Is there a gap in a chain of 4 species with biased exchange?

Each site of an infinite chain has the states |0⟩, |1⟩, |2⟩, |3⟩, and H = Σhᵢ, where hᵢ acts on 2 consecutive sites as 3P₁ + 2P₂ + 2P₃ + 2P₄ + 2P₅ + P₆, with orthogonal projectors on
P₁: |01⟩ − 4|10⟩
P₂: 2|02⟩ − 3|20⟩
P₃: |03⟩ − 2|30⟩
P₄: |12⟩ − 2|21⟩
P₅: |13⟩ − 2|31⟩
P₆: |11⟩
Bound Δ, the infimum of the positive spectrum over all finite defects and domain walls between zero-energy states.

All bounds are rounded outwards (lower ones down, upper ones up). The factor after “at least” comes from the printed bounds, and is rounded down.

The moves conserve the counts N(1), N(2) and N(3). Up to period 3, the repeating patterns on which no term acts are 0, 2, 3, 23, 223 and 233.

Upper bounds. H maps a finite defect in such patterns only to other shapes and positions of it, and any positive level among these is at least Δ (z is the Bloch phase per step, tried at ±1). A search of hundreds of defects for low levels gave these examples:
- …000 1 000… only hops, in steps of 1. On it 17H = 51 − 12z − 12z⁻¹. At z = 1 this is 27/17.
- …000 3 000… only hops, in steps of 1. On it 5H = 10 − 4z − 4z⁻¹. At z = 1 this is 2/5.
- …000 2 000… only hops, in steps of 1. On it 13H = 26 − 12z − 12z⁻¹. At z = 1 this is 2/13.

On 3 sites, h₁+h₂ splits the strings on which it acts into connected classes. Those with the lowest nonzero levels are:
002 020 200 (and 1 more with this spectrum): [[8,−12,0], [−12,26,−12], [0,−12,18]]/13, eigenvalues 0, 14/13, 38/13
003 030 300 (and 5 more with this spectrum): [[2,−4,0], [−4,10,−4], [0,−4,8]]/5, eigenvalues 0, 6/5, 14/5
011 101 110: [[20,−12,0], [−12,51,−12], [0,−12,65]]/17, characteristic polynomial 289x³ − 2312x² + 5347x − 3180, eigenvalues 0.916, 2.81, 4.27
012 021 102 120 201 210: [[637,−884,−780,0,0,0], [−884,2448,0,0,−1020,0], [−780,0,3800,−1020,0,0], [0,0,−1020,1972,0,−884], [0,−1020,0,0,1725,−780], [0,0,0,−884,−780,4888]]/1105, eigenvalues 0, 1.02, 1.25, 2.98, 3.88, …
032 302 320: [[26,−52,0], [−52,144,−60], [0,−60,90]]/65, characteristic polynomial x(65x² − 260x + 196), eigenvalues 0, (130 − 8√65)/65, (130 + 8√65)/65
112 121 211 (and 1 more with this spectrum): [[7,−4,0], [−4,10,−4], [0,−4,13]]/5, characteristic polynomial (x − 2)(25x² − 100x + 59), eigenvalues (10 − √41)/5, 2, (10 + √41)/5

Lower bounds. Let εₘ be the least nonzero level of m consecutive terms with open ends. Terms more than 1 apart commute, so their products are ≥ 0, and ‖h‖ ≤ 3. Squaring the block and adding its translates, as Knabe did, then gives Δ ≥ (mεₘ − 3)/(m − 1), which no length below makes positive. A semidefinite program also finds a γ for which H² − γH splits into positive m-term pieces and positive distant products, so Δ ≥ γ.
m | largest matrix | εₘ ≥ | in the class of | unknowns in the program | γ | seconds
2 | 6 | 0.7193 | 112 | 6 | 0.153846 | 0.04
3 | 12 | 0.6028 | 1122 | – | not run | 0.02
4 | 30 | 0.4740 | 03222 | – | not run | 0.04
5 | 90 | 0.3797 | 032222 | – | not run | 0.1

A short certificate, checked exactly, is M = {h₁,h₂} + ΣᵢΣ_P aᵢ(P) g(P) Pᵢ ≥ 0, where h = Σg(P) P:
projector | g | a₁, a₂ | g − Σa
P₁ | 3 | 5/2, 9/26 | 2/13
P₂ | 2 | 12/13, 12/13 | 2/13
P₃ | 2 | 6/5, 42/65 | 2/13
P₄, P₅ | 2 | 2/3, 46/39 | 2/13
P₆ | 1 | 1/2, 9/26 | 2/13
The anticommutators have total weight 1 at distance 1, as in H², and farther terms commute and have products ≥ 0. So the translates of M add up to at most H² − (2/13)H, and Δ ≥ 2/13. On each class of connected states on which a term acts, M is
001 010 100: eigenvalues 0, 0.339, 9.20
002 020 200 (and 1 more with this spectrum): [[96,−240,144], [−240,600,−360], [144,−360,216]]/169, eigenvalues 0 (×2), 912/169
003 030 300 (and 1 more with this spectrum): [[84,−272,208], [−272,908,−728], [208,−728,624]]/325, characteristic polynomial x(8125x² − 40400x + 3696), eigenvalues 0, 0.0932, 4.88
011 101 110: eigenvalues 0.246, 4.99, 11.1
012 021 102 120 201 210: eigenvalues 0, 0.0440, 0.0796, 6.02, 10.9, …
013 031 103 130 301 310: eigenvalues 0, 0.145, 0.450, 5.48, 10.1, …
023 203 230: eigenvalues 0, 0.0349, 4.21
032 302 320: characteristic polynomial x(4225x² − 26260x + 1568), eigenvalues 0, 0.0603, 6.16
111: 37/13
112 121 211 (and 1 more with this spectrum): [[3455,−4024,1248], [−4024,6696,−5096], [1248,−5096,8995]]/1950, eigenvalues 0.103, 2.41, 7.31
122 212 221 (and 3 more with this spectrum): [[260,−832,624], [−832,2748,−2168], [624,−2168,1840]]/975, eigenvalues 0, 0.101, 4.87

The certificate meets the last defect's level, so Δ = 2/13 exactly. The level ε₅ exceeds Δ by a factor of at least 2.4.